Contact forces on a line: energy bounds for AABBC with masses 2 : 1 : 4

Particles on a continuous line, at zero total momentum, have H = Σpᵢ²/2mᵢ − Σgᵢⱼ δ(xᵢ − xⱼ), with ħ = 1, masses m_A = 2, m_B = 1 and m_C = 4, and couplings g_AA = 0, g_AB = 4, g_AC = 3, g_BB = 0 and g_BC = −1. Like particles are bosons. Bound the bottom E of the spectrum of AABBC, and test its stability.

Bounds given as decimals are rounded outwards (lower ones down, upper ones up), and decimal values of ε down. Percentages come from the printed numbers.

Pairs. If the kinetic energy is shared out as Σaᵢⱼpᵢⱼ², with pᵢⱼ conjugate to xᵢ − xⱼ, each attractive pair contributes at least −g²/4a. With μ the reduced mass, the naive a = 1/(8μ) drops the pairs' overall motion, and Hall and Post's a = (mᵢ + mⱼ)/(2μΣm) does not. Their optimized version also mixes spectators' momenta into each pᵢⱼ (particles are numbered alphabetically). Percentages are gaps to the best upper bound, relative to its size.
The attractive pairs AB and AC get a = (3/16, 3/32) and E ≥ 4 × (−64/3) + 2 × (−24) = −400/3 (241%), or a = (9/40, 9/40) and E ≥ 4 × (−160/9) + 2 × (−10) = −820/9 (133%). With p₁₃ = (p₁ − p₃)/2 + (5/42)p₂ + (59/252)p₄ + (2/9)p₅ and p₁₅ = (p₁ − p₅)/2 − (47/290)p₂ + (1/58)(p₃ + p₄), the shares can be a = (0.46328, 0.26347), rounded down, and E ≥ −51.62 (32%).

Orderings. Cut space into the orderings of the particles, and split each contact's g into shares y and y′ for the two orderings that meet there. In one ordering, give the particles numbers u that step up by y from left to right. Completing the squares |∂ᵢΨ + 2mᵢuᵢΨ|², with Σmu shifted to 0, absorbs those shares and leaves the energy ε = −2[Σmu² − (Σmu)²/Σm], so E ≥ min ε. One choice is y = g/2. Another is Barta's, 2mᵢuᵢ = −∂ᵢ ln ψ for ψ = exp(−Σκᵢⱼ|xᵢ − xⱼ|) with κ = μg, and then ε is ψ's local energy. Mirror images are counted together.
Here κ = 0 (AA), 8/3 (AB), 4 (AC), 0 (BB) and −4/5 (BC).
ordering | ε for y = g/2 | 2mu from ψ | its ε
AABBC | −14 | −28/3, −28/3, 92/15, 92/15, 32/5 | −6472/75
AABCB | −59/5 | −28/3, −28/3, 92/15, 8, 68/15 | −2016/25
AACBB | −46/5 | −28/3, −28/3, 48/5, 68/15, 68/15 | −5672/75
ABABC | −486/5 | −28/3, 4/5, −4, 92/15, 32/5 | −3752/75
ABACB | −451/5 | −28/3, 4/5, −4, 8, 68/15 | −3328/75
ABBAC | −454/5 | −28/3, 4/5, 4/5, 4/3, 32/5 | −27.99
ABBCA | −94/5 | −28/3, 4/5, 4/5, −8/5, 28/3 | −44.52
ABCAB | −199/5 | −28/3, 4/5, 0, 4, 68/15 | −2728/75
ABCBA | −19 | −28/3, 4/5, 0, −4/5, 28/3 | −44.20
ACABB | −286/5 | −28/3, 8/5, −4/3, 68/15, 68/15 | −3232/75
ACBAB | −206/5 | −28/3, 8/5, −4/5, 4, 68/15 | −2752/75
BAABC | −134/5 | −68/15, −4, −4, 92/15, 32/5 | −42.21
BAACB | −23 | −68/15, −4, −4, 8, 68/15 | −36.56
BABAC | −142 | −68/15, −4, 4/5, 4/3, 32/5 | −504/25
BACAB | −67 | −68/15, −4, 0, 4, 68/15 | −28.56
BBAAC | −166/5 | −68/15, −68/15, 4/3, 4/3, 32/5 | −664/25
Halving is limited by BABAC, where u = (0, 2, 4, 6, 15/2) and E ≥ −2[321 − 50²/10] = −142 (263%). Barta's choice is limited by AABBC, and gives E ≥ −6472/75 (121%).

Best shares. Maximizing min ε, with y + y′ ≥ g at each contact, is a convex problem, whose solution is rounded here. The last column compares its multipliers with the orderings' probabilities in the best one-term trial state, each rounded so that they add up to 1.
ordering | y | ε | probability
AABBC | 0, 3.74, 0, −1.71 | −40.25 | 0.038 / 0.022
AABCB | 0, 4.05, −1.76, 0.71 | −40.21 | 0.051 / 0.034
AACBB | 0, 2.59, 0.76, 0 | −40.35 | 0.063 / 0.043
ABABC | 1.76, 0.26, 2.97, −2.01 | −40.22 | 0.047 / 0.040
ABACB | 1.87, −0.05, 1.54, 1.01 | −39.99 | 0.065 / 0.062
ABBAC | 2.13, 0, 1.03, 0.61 | −40.11 | 0.043 / 0.052
ABBCA | 2.56, 0, −0.49, 2.39 | −40.43 | 0.047 / 0.045
ABCAB | 2.38, −0.3, 1.46, 1.28 | −40.38 | 0.078 / 0.080
ABCBA | 2.72, −0.51, −0.51, 2.72 | −40.12 | 0.023 / 0.022
ACABB | 1.93, 0.41, 2.11, 0 | −40.18 | 0.085 / 0.079
ACBAB | 2.22, −0.7, 1.89, 1.44 | −40.19 | 0.078 / 0.080
BAABC | 2.24, 0, 3.43, −2.02 | −40.15 | 0.072 / 0.072
BAACB | 2.13, 0, 1.88, 1.02 | −40.43 | 0.102 / 0.111
BABAC | 1.87, 1.2, 0.57, 0.78 | −40.27 | 0.069 / 0.094
BACAB | 1.62, 1.12, 1.12, 1.62 | −40.07 | 0.064 / 0.072
BBAAC | 0, 2.8, 0, 1.07 | −40.18 | 0.075 / 0.092
So E ≥ −40.43, and with six decimals in y, E ≥ −40.23 (2.9%, 0.1 s).

Upper bounds. The state exp(−Σ c × gap between neighbours) is continuous if each rate c depends only on the two groups that the gap separates, and an ordering then has weight Π1/c, as does its mirror image.
Barta's ψ has c = 28/3 (A|ABBC), 68/15 (B|AABC), 32/5 (C|AABB), 56/3 (AA|BBC), 128/15 (AB|ABC), 116/15 (AC|ABB), 136/15 (BB|AAC) and 188/15 (BC|AAB), and the weighted mean of its unrounded ε gives E ≤ −37.70. Rates (9, 5, 7.7, 17, 9.3, 9.2, 9.5, 12) give −38.69, and a sum of six such terms gives −39.11 (11 s).

Result. The same method bounds the fragments, whose energies are the break-up thresholds. For the whole cluster, −40.23 ≤ E ≤ −39.11. The thresholds obey E(AABB) ≥ −27.08, E(AABC) ≥ −25.83, E(ABB) + E(AC) ≥ −16.99 and E(ABC) + E(AB) ≥ −16.00, and the rest are no lower than the last, so AABBC is stable by at least 12.